Lowest level of a dodecomino with free and attractive walls

· · · A ·
B C D E ·
F G H I J
· K L · ·

In the union of these 12 unit squares, a particle has the energy ∫|∇ψ|² + ∮αψ², so that ∂ψ/∂n + αψ = 0 on the boundary. Here α = −1 along the bottom of F, the top of BCD and the bottom of IJ; and α = 0 (free, or Neumann) on every other wall. Bound the lowest eigenvalue λ, in the continuum. Also bound s = ∫ψ² over the walls with α = −1, for the normalized ground state.

Bounds are rounded outwards (lower ones down, upper ones up). Gaps and the bounds on s come from the printed numbers.

A constant ψ gives λ ≤ (−1×6)/12 = −1/2. Along a straight run of squares, the energy per unit probability is at least the lowest level of an interval with the same length and end coefficients.

direction | runs | length | α at the ends | level ≥
along x | A | 1 | 0, 0 | 0
along x | BCDE | 4 | 0, 0 | 0
along x | FGHIJ | 5 | 0, 0 | 0
along x | KL | 2 | 0, 0 | 0
along y | AEI, CGK, DHL | 3 | −1, 0 | −1.010
along y | BF | 2 | −1, −1 | −1.440
along y | J | 1 | −1, 0 | −1.440

No square's two runs are cheaper than B's, so slicing gives λ ≥ −1.44.

From above, try a piecewise bilinear ψ with these corner values:

 ·  ·  ·  3  3  ·
20 18 14  5  3  ·
 9  8  6  5  6  9
12  6  3  5 13 15
 ·  3  3  3  ·  ·

Summed over A to L, ∫|∇ψ|² = (16 + 676 + 544 + 310 + 24 + 100 + 76 + 24 + 244 + 292 + 36 + 16)/6 = 393 and ∫ψ² = (448 + 7144 + 5032 + 2164 + 822 + 2800 + 1228 + 822 + 2002 + 4306 + 522 + 448)/36 = 1541/2. The integral of ψ² is 3247/3 where α = −1. So λ ≤ −4136/4623 ≤ −0.8946.

Hersch's method gives each shared edge its own number p, and adds p∫ψ² over that edge to the energy on one side and −p∫ψ² on the other, which changes nothing in total. Each square then separates into intervals with these Robin coefficients at their ends (α at walls), and λ is at least the lowest square's level. The table gives each interval's two coefficients and its ground state, with rounded constants and coordinates measured within the square, and adds up the exact levels, each rounded down.

square | x ends: ground state | y ends: ground state | level ≥
A | (0, 0): 1 | (−0.81, 0): cosh(1.04(1−y)) | −1.084
B | (0, 0.16): cos(0.390x) | (0.39, −1): cosh(1.11y + 0.37) | 0.151 − 1.233 = −1.082
C | (−0.16, 0.29): cos(0.283x + 0.51) | (0.54, −1): cosh(1.08y + 0.55) | 0.080 − 1.167 = −1.087
D | (−0.29, 0.76): sin(0.464(1−x) + 0.55) | (0.26, −1): cosh(1.14y + 0.23) | 0.215 − 1.295 = −1.080
E | (−0.76, 0): cosh(0.999(1−x)) | (−0.5, 0.81): sinh(0.294(1−y) + 0.38) | −0.998 − 0.087 = −1.085
F | (0, 0.81): cos(0.795x) | (−1, −0.39): cosh(1.31(1−y) − 0.31) | 0.631 − 1.718 = −1.087
G | (−0.81, 0.21): cosh(0.974(1−x) + 0.22) | (0.84, −0.54): sinh(0.374y + 0.48) | −0.949 − 0.140 = −1.089
H | (−0.21, −0.87): cosh(1.16x − 0.18) | (0.78, −0.26): sin(0.519y + 0.59) | −1.343 + 0.269 = −1.074
I | (0.87, −0.4): sin(0.325x + 0.36) | (−1, 0.5): cosh(1.09(1−y) + 0.50) | 0.105 − 1.184 = −1.079
J | (0.4, 0): cos(0.593(1−x)) | (−1, 0): cosh(1.20(1−y)) | 0.351 − 1.440 = −1.089
K | (0, 0.05): cos(0.222x) | (0, −0.84): cosh(1.07y) | 0.049 − 1.137 = −1.088
L | (−0.05, 0): cosh(0.225(1−x)) | (0, −0.78): cosh(1.02y) | −0.051 − 1.032 = −1.083

Hence λ ≥ −1.089, set by G and J. Subdividing tightens this. Each row below uses the optimal p on its grid for the lower bound, and Rayleigh–Ritz with piecewise biquadratic functions for the upper one. Graded parts grow as 1:3:5:… from both ends.

parts per side | numbers p | functions | lower | upper | gap/(−upper) | time
1 | 15 | 67 | −1.084 | −1.025 | 5.8% | 9 ms
2 equal | 78 | 229 | −1.053 | −1.031 | 2.1% | 20 ms
4 graded | 348 | 841 | −1.0406 | −1.0343 | 0.61% | 50 ms
8 graded | 1464 | 3217 | −1.0366 | −1.0349 | 0.16% | 0.2 s
16 graded | 6000 | 12577 | −1.03542 | −1.03499 | 0.042% | 0.6 s

If α = −1 is changed to β, the old ground state shows that the new level is at most −1.03499 + (β + 1)s.

β | lower | upper | hence
−1.5 | −2.1595 | −2.1585 | s ≤ 2.25
−1.1 | −1.2215 | −1.2206 | s ≤ 1.87
−0.9 | −0.86793 | −0.86728 | s ≥ 1.67
−0.5 | −0.35838 | −0.35814 | s ≥ 1.35

The best biquadratic trial state has s = 1.77, with 58.0% along the top of BCD, 31.4% along the bottom of IJ and 10.6% along the bottom of F.